Spin-polarized electrons in the n = 3 Landau level at ν = 1/4 with Coulomb repulsion: bounds in the thermodynamic limit

Spin-polarized electrons are restricted to the n = 3 Landau level of the infinite plane, at filling ν = 1/4. In units of the magnetic length ℓ and e²/ℓ, the potential's Fourier transform is 2πf(q)/q with f = 1, the level's form factor is F(q) exp(−q²/4) with F = 1 − (3/2) q² + (3/8) q⁴ − (1/48) q⁶, and a uniform background cancels the q = 0 term. Bound e, the least energy per particle of a translation-invariant state.

Bounds are rounded outwards (lower ones down, upper ones up). Gaps come from the printed numbers.

A full level has the exchange energy −X, with X = ½∫ f F² exp(−q²/2) dq ≈ 0.35984 (rounded up), and uniform Hartree–Fock has e₀ = −νX ≈ −0.0900. Fourier components b_G of the local filling add Σ b_G² U(G)/(2ν), where U is the direct minus the exchange potential. These periodic states (the crystals are triangular), averaged over translations, bound e from above. Each shows its first shells with |b_G| > 0.002, with U at the unrounded G, and r collects the other shells and the rounding.
Stripes of wave number 0.9, G ≈ 0.90, 1.80, 2.70: e₀ + 2·[2·0.225²·(−0.439) + 2·0.159²·(−0.341) + 2·0.075²·(−0.310) + r] ≤ −0.227, with r ≈ −0.003325.
Electron crystal, G ≈ 1.35, 2.33, 2.69: e₀ + 2·[6·0.159²·(−0.315) + 6·0.064²·(−0.336) + 6·0.041²·(−0.310) + r] ≤ −0.208, with r ≈ −0.0003.
Two-electron bubbles, G ≈ 0.95, 1.65, 1.90: e₀ + 2·[6·0.154²·(−0.431) + 6·0.041²·(−0.323) + 6·0.009²·(−0.349) + r] ≤ −0.2405, with r ≈ −0.0105.
Three-electron bubbles, G ≈ 0.78, 1.35, 1.56: e₀ + 2·[6·0.153²·(−0.413) + 6·0.037²·(−0.315) + 6·0.005²·(−0.313) + r] ≤ −0.235, with r ≈ −0.012.

The pair projector on relative angular momentum m has the Fourier transform 4π L_m(q²) exp(−q²/2), with Laguerre's L_m. A positive-definite interaction costs at least its Hartree energy less its self-energy, which for that projector is ν − (−1)^m per particle. Pairs with even m don't occur, so their energies can be changed freely, and the others can be lowered. So add any pair energies w_m with w_m ≤ 0 for odd m and P(q) = f F² + 2q Σ w_m L_m(q²) ≥ 0 for q ≥ 0. Then e ≥ −X − (3/4) Σ_even w_m + (5/4) Σ_odd w_m.
With w₀, …, w₈ = −0.0616, 0, −0.0304, −0.0057, −0.0299, −0.0139, −0.0459, −0.0087, 0, Σ w_m L_m(x) = −0.1961 + 0.6033 x − 1.2371 x²/2! + 1.4868 x³/3! − 1.0924 x⁴/4! + 0.472 x⁵/5! − 0.1068 x⁶/6! + 0.0087 x⁷/7!, at x = q². An exact root count shows P ≥ 0, with local minima of 0.00010 at q ≈ 0.92, 0.0016 at q ≈ 2.09, 0.0025 at q ≈ 3.19 and 1.5 at q ≈ 4.44. So e ≥ −0.35984 + (−3/4)·(−0.1678) + (5/4)·(−0.0283) ≥ −0.2694.

The table gives the best such bound, with w_m to six places, as more m are used, so its rows are separate certificates that can beat the more coarsely rounded working above. It also describes the dual optimum (uncertified): the rings where P = 0, which carry all its structure factor, and its pairs per particle in each channel, which would be 1/2 without correlations.
m ≤ | e ≥ | gap | first rings, q | pairs, m = 1, 3, … | time
0 | −0.3599 | 79% | – | – | 20 ms
2 | −0.3599 | 79% | – | – | 0.2 s
4 | −0.3599 | 79% | – | – | 50 ms
6 | −0.3599 | 79% | – | – | 50 ms
8 | −0.2693 | 19% | 0.92, 2.09, 3.19 | 0.70, 0, 0, 0 | 0.2 s
12 | −0.2624 | 15% | 0.96, 2.00, 2.94 | 0.58, 0, 0, 0 | 0.3 s
20 | −0.2624 | 15% | 0.96, 1.99, 2.92 | 0.58, 0, 0, 0 | 0.5 s
32 | −0.2624 | 15% | 0.96, 2.00, 2.92 | 0.58, 0, 0, 0 | 1 s
So −0.2624 ≤ e ≤ −0.2405, with the lower bound from the row m ≤ 12, whose own certificate isn't printed. Gaps are shares of e₀ − (−0.2405) = 0.1505, and include the trial state's error.

Other fillings, with m ≤ 20:
ν | e ≥ | e ≤ | best state tried
1/6 | −0.2389 | −0.2165 | two-electron bubbles
1/3 | −0.2816 | −0.2566 | three-electron bubbles
2/5 | −0.2928 | −0.2624 | three-electron bubbles
1/2 | −0.3075 | −0.2795 | stripes of wave number 0.85